Quantum free energy of two quartic oscillators with a biquadratic coupling at T = 1

With ħ and Boltzmann's constant 1, H = (p_x² + p_y²)/2 + V on the whole plane, and V = (1/2)x² + 2y² + (1/4)x⁴ + (1/4)y⁴ + x²y². Bound F = −T ln Z, where Z = tr e^(−H/T).

Bounds are rounded outwards (lower ones down, upper ones up), and the gaps between them come from the printed numbers, unless stated otherwise.

Take a Gaussian state centred at 0 with covariances [5/11, 0; 0, 3/11] in position and [6/5, 0; 0, 7/5] in momentum. By Wick, ⟨x⁴⟩ = 75/121, ⟨x²y²⟩ = 15/121, ⟨y⁴⟩ = 27/121, ⟨x²⟩ = 5/11 and ⟨y²⟩ = 3/11, so ⟨H⟩ = 13/10 + 75/484 + 15/121 + 27/484 + 5/22 + 6/11 = 2913/1210. The covariances' product has eigenvalues (n + ½)² = 21/55, 6/11, and those Bose occupations give the entropy S = Σ[(n + 1)ln(n + 1) − n ln n] ≈ 0.98354. Any state has ⟨H⟩ − TS ≥ F (Gibbs–Bogoliubov), so F ≤ 1.4239.

Oscillator states |n,m⟩ of frequencies 5/3 and 7/3 have ⟨H⟩ ≈ 0.13500n² + 0.25714nm + 0.068878m² + 1.3969n + 2.2213m + 1.7448, whose lowest values are 1.745, 3.277, 4.035, 5.079, 5.824, 6.463. By Peierls's inequality their Boltzmann factors sum to at most Z, so all those with n, m ≤ 17 together give F ≤ 1.4168.

From below, V = (5/6)x² + (13/6)y² − 5/36 + P with P = (1/4)(x² − 2/3)² + (1/4)(y² − 1/3)² + (xy)² ≥ 0. Dropping P lowers every level, and leaves a harmonic well with floor −5/36 and ω² = 5/3, 13/3. The floor plus Σ T ln(2 sinh(ω/2T)), about −0.1389 + 0.3239 + 0.9076, gives F ≥ 1.0926.

Golden–Thompson, tr e^(A+B) ≤ tr e^A e^B, puts F above its classical value: Z ≤ (T/2π) ∫e^(−V/T). The first factor is 0.159155, and interval arithmetic puts the integral at most 2.1517, so F ≥ 1.0716.

Jensen's inequality for paths about their centroid (Feynman–Hibbs) smears V with variance 1/(12T) = 1/12 into (1/4)x⁴ + x²y² + (1/4)y⁴ + (17/24)x² + (53/24)y² + 65/288. The same formula then bounds Z from below, with an integral of at least 1.52104, so F ≤ 1.4185.

Another split, picked for its gap in a larger basis, is V = (5/2)x² + (7/2)y² − 25/4 + P with P = (1/4)(x² − 4)² + (1/4)(y² − 3)² + (xy)². Now keep P, and let Π project on the harmonic well's states of few quanta. The levels of ΠHΠ bound F from above. Replacing P by the smaller PΠ(ΠPΠ)⁻¹ΠP (Bazley–Fox) bounds it from below, and changes only finitely many harmonic levels, so the rest sum exactly. Gaps are relative to the estimated mean energy above V's minimum, Δ ≈ 2.36.
quanta | states | F ≥ | F ≤ | gap/Δ | time
1 | 3 | −0.422 | 1.547 | 83% | <0.01 s
2 | 6 | 0.891 | 1.443 | 23% | <0.01 s
4 | 15 | 1.393 | 1.407 | 0.59% | <0.01 s
6 | 28 | 1.40344 | 1.40409 | 0.028% | <0.01 s
8 | 45 | 1.403764 | 1.403803 | 0.0017% | <0.01 s
12 | 91 | 1.4037806 | 1.4037810 | 1.7×10⁻⁵% | 0.02 s
With 15 states the first levels lie in [1.7375, 1.7379], [3.258, 3.265], [4.022, 4.029], [5.00, 5.02], [5.75, 5.78], [6.42, 6.45]. With the first split, 45 states would leave an unrounded gap of 0.022% of Δ. That split's harmonic bound beats the first row's lower bound.

These are the bounds on F over a range of temperatures, with each simple method's parameters chosen anew.
T | harmonic: F ≥ | classical: F ≥ | 91 states | Gaussian: F ≤ | Peierls: F ≤ | Hibbs: F ≤
2 | −0.754 | −0.313 | [−0.108, −0.107] | −0.047 | −0.066 | −0.104
1 | 1.092 | 1.071 | [1.403, 1.404] | 1.424 | 1.417 | 1.419
1/2 | 1.511 | 1.166 | [1.708, 1.709] | 1.717 | 1.717 | 1.790
1/4 | 1.563 | 0.906 | [1.737, 1.738] | 1.744 | 1.743 | 2.155